The order of the levels of a one-electron model of Pd

In the continuum in three dimensions, H = −½∇² + V(r) in atomic units, with V(r) = −(1 + 45/(1 + 3.5(e^(1.4r) − 1)))/r. The parameters are round model values. A level's label starts with its number of radial nodes plus ℓ + 1. In what order do the bound levels come, as 46 spin-½ particles fill them, and how short a proof does each step have?

Bounds are rounded outwards (lower ones down, upper ones up), and each staircase's heights away from the curve that it bounds, sometimes with an extra margin. Gaps between levels come from the printed numbers.

At a fixed energy ε, w = √r times the radial function obeys w″ = Qw in the variable ln r, with Q = (ℓ + ½)² + 2r²(V − ε). By Sturm's theorem its zeros count the sector's levels below ε, and raising Q can only remove zeros. So a staircase above Q can prove that one level is below ε, and a staircase below Q that the next is above. The table lists consecutive levels from a validated integration, leaving out the deepest, with the running number of states. It then gives the gap to the next level, between the middles of their intervals and relative to the lower one's binding energy, a separating ε, and the fewest steps found for the two staircases, with at most 60 each and round radii.

level | E between | states | gap | ε | steps
3s | −20.99 and −20.98 | 12 | 17% | – | none found
3p | −17.51 and −17.50 | 18 | 38% | −13 | 21 + 14
3d | −10.83 and −10.82 | 28 | 75% | −7 | 10 + 12
4s | −2.666 and −2.665 | 30 | 38% | – | none found
4p | −1.656 and −1.655 | 36 | 86% | −0.7 | 17 + 14
5s | −0.2276 and −0.2275 | 38 | 25% | – | none found
4d | −0.1697 and −0.1696 | 48 | 28% | – | none found
5p | −0.1217 and −0.1216 | 54 | 37% | −0.1 | 31 + 29
6s | −0.07694 and −0.07693 | 56 | 31% | – | none found
6p | −0.05342 and −0.05341 | 62 | – | – | –
In this model the 46 particles leave two places free in 4d.

Two of these pairs of staircases are written out below. On a step of height ±k², let a be k times its length in ln r. Then y = w′/w becomes k(y + k tanh a)/(k + y tanh a) for +k², and k(y − k tan a)/(k + y tan a) for −k². A finite first step starts w at y = k, and the last step adds a zero if it's entered with y < −k. A wall is an infinitely high step, which starts w at zero or ends the count. Each row gives the radius where a step ends, its height (proved in interval arithmetic), a, the new y and the zeros so far. The proof itself uses unrounded a and y.

For 3d < −7, Q = 6.25 − 2r + 14r² − 180r/(7e^(1.4r) − 5), and a staircase above Q must give at least one zero:
r | height | a | y | zeros
0.074 | 6.26 | – | 2.502 | 0
0.12 | 1.36 | 0.5638 | 1.478 | 0
0.165 | −0.37 | 0.1937 | 0.9201 | 0
0.215 | −1.47 | 0.3209 | 0.4129 | 0
0.4 | −2.21 | 0.9229 | −1.135 | 0
0.49 | −1.27 | 0.2287 | −1.825 | 0
0.6 | 0.46 | 0.1374 | −2.738 | 0
0.78 | 4.36 | 0.5478 | −4.904 | 0
1.25 | 19.25 | 2.069 | 7.914 | 1
∞ | wall | – | – | 1

For 4s > −7, Q = 0.25 − 2r + 14r² − 180r/(7e^(1.4r) − 5), and a staircase below Q must give at most three zeros:
r | height | a | y | zeros
0.00175 | 0.09 | – | 0.3000 | 0
0.0042 | −0.13 | 0.3157 | 0.1433 | 0
0.0079 | −0.45 | 0.4238 | −0.1453 | 0
0.013 | −0.88 | 0.4672 | −0.6710 | 0
0.0225 | −1.61 | 0.6961 | −3.102 | 0
0.065 | −4.21 | 2.177 | −0.04421 | 1
0.096 | −5.56 | 0.9195 | −3.217 | 1
0.55 | −8.65 | 5.134 | 0.9719 | 3
0.68 | −6.4 | 0.5368 | −0.4342 | 3
0.84 | −3.96 | 0.4205 | −1.467 | 3
1.05 | −0.1 | 0.07056 | −2.216 | 3
∞ | 6.15 | – | k ≈ 2.480 | 3

For 4p < −0.7, Q = 2.25 − 2r + 1.4r² − 180r/(7e^(1.4r) − 5), and a staircase above Q must give at least three zeros:
r | height | a | y | zeros
0.0175 | 2.26 | – | 1.503 | 0
0.0295 | 0.77 | 0.4582 | 1.084 | 0
0.04 | −0.12 | 0.1055 | 0.7865 | 0
0.052 | −0.82 | 0.2376 | 0.4687 | 0
0.065 | −1.55 | 0.2778 | 0.1026 | 0
0.079 | −2.26 | 0.2932 | −0.3442 | 0
0.099 | −2.94 | 0.3869 | −1.136 | 0
0.2 | −3.79 | 1.369 | 5.752 | 1
0.265 | −6.54 | 0.7197 | 1.181 | 1
0.75 | −7.45 | 2.840 | 2.348 | 2
0.97 | −6.23 | 0.6420 | 0.2831 | 2
1.15 | −5.09 | 0.3840 | −0.5983 | 2
1.4 | −3.44 | 0.3648 | −1.490 | 2
1.7 | −1.43 | 0.2322 | −2.514 | 2
2.25 | 2.29 | 0.4242 | −5.698 | 2
4 | 16.27 | 2.321 | 4.516 | 3
∞ | wall | – | – | 3

For 5s > −0.7, Q = 0.25 − 2r + 1.4r² − 180r/(7e^(1.4r) − 5), and a staircase below Q must give at most four zeros:
r | height | a | y | zeros
0.0016 | 0.1 | – | 0.3162 | 0
0.0038 | −0.1 | 0.2735 | 0.1777 | 0
0.0061 | −0.3 | 0.2592 | 0.02984 | 0
0.0094 | −0.6 | 0.3350 | −0.2366 | 0
0.0145 | −1 | 0.4334 | −0.7854 | 0
0.023 | −1.7 | 0.6015 | −2.865 | 0
0.071 | −4.6 | 2.418 | −0.4439 | 1
0.098 | −5.8 | 0.7762 | −3.429 | 1
0.235 | −9.1 | 2.638 | −1.088 | 2
1.2 | −10.4 | 5.258 | 2.715 | 4
1.65 | −6.8 | 0.8304 | −0.06493 | 4
2.05 | −3.8 | 0.4231 | −0.9572 | 4
2.8 | −1.1 | 0.3270 | −1.901 | 4
∞ | 4.1 | – | k ≈ 2.025 | 4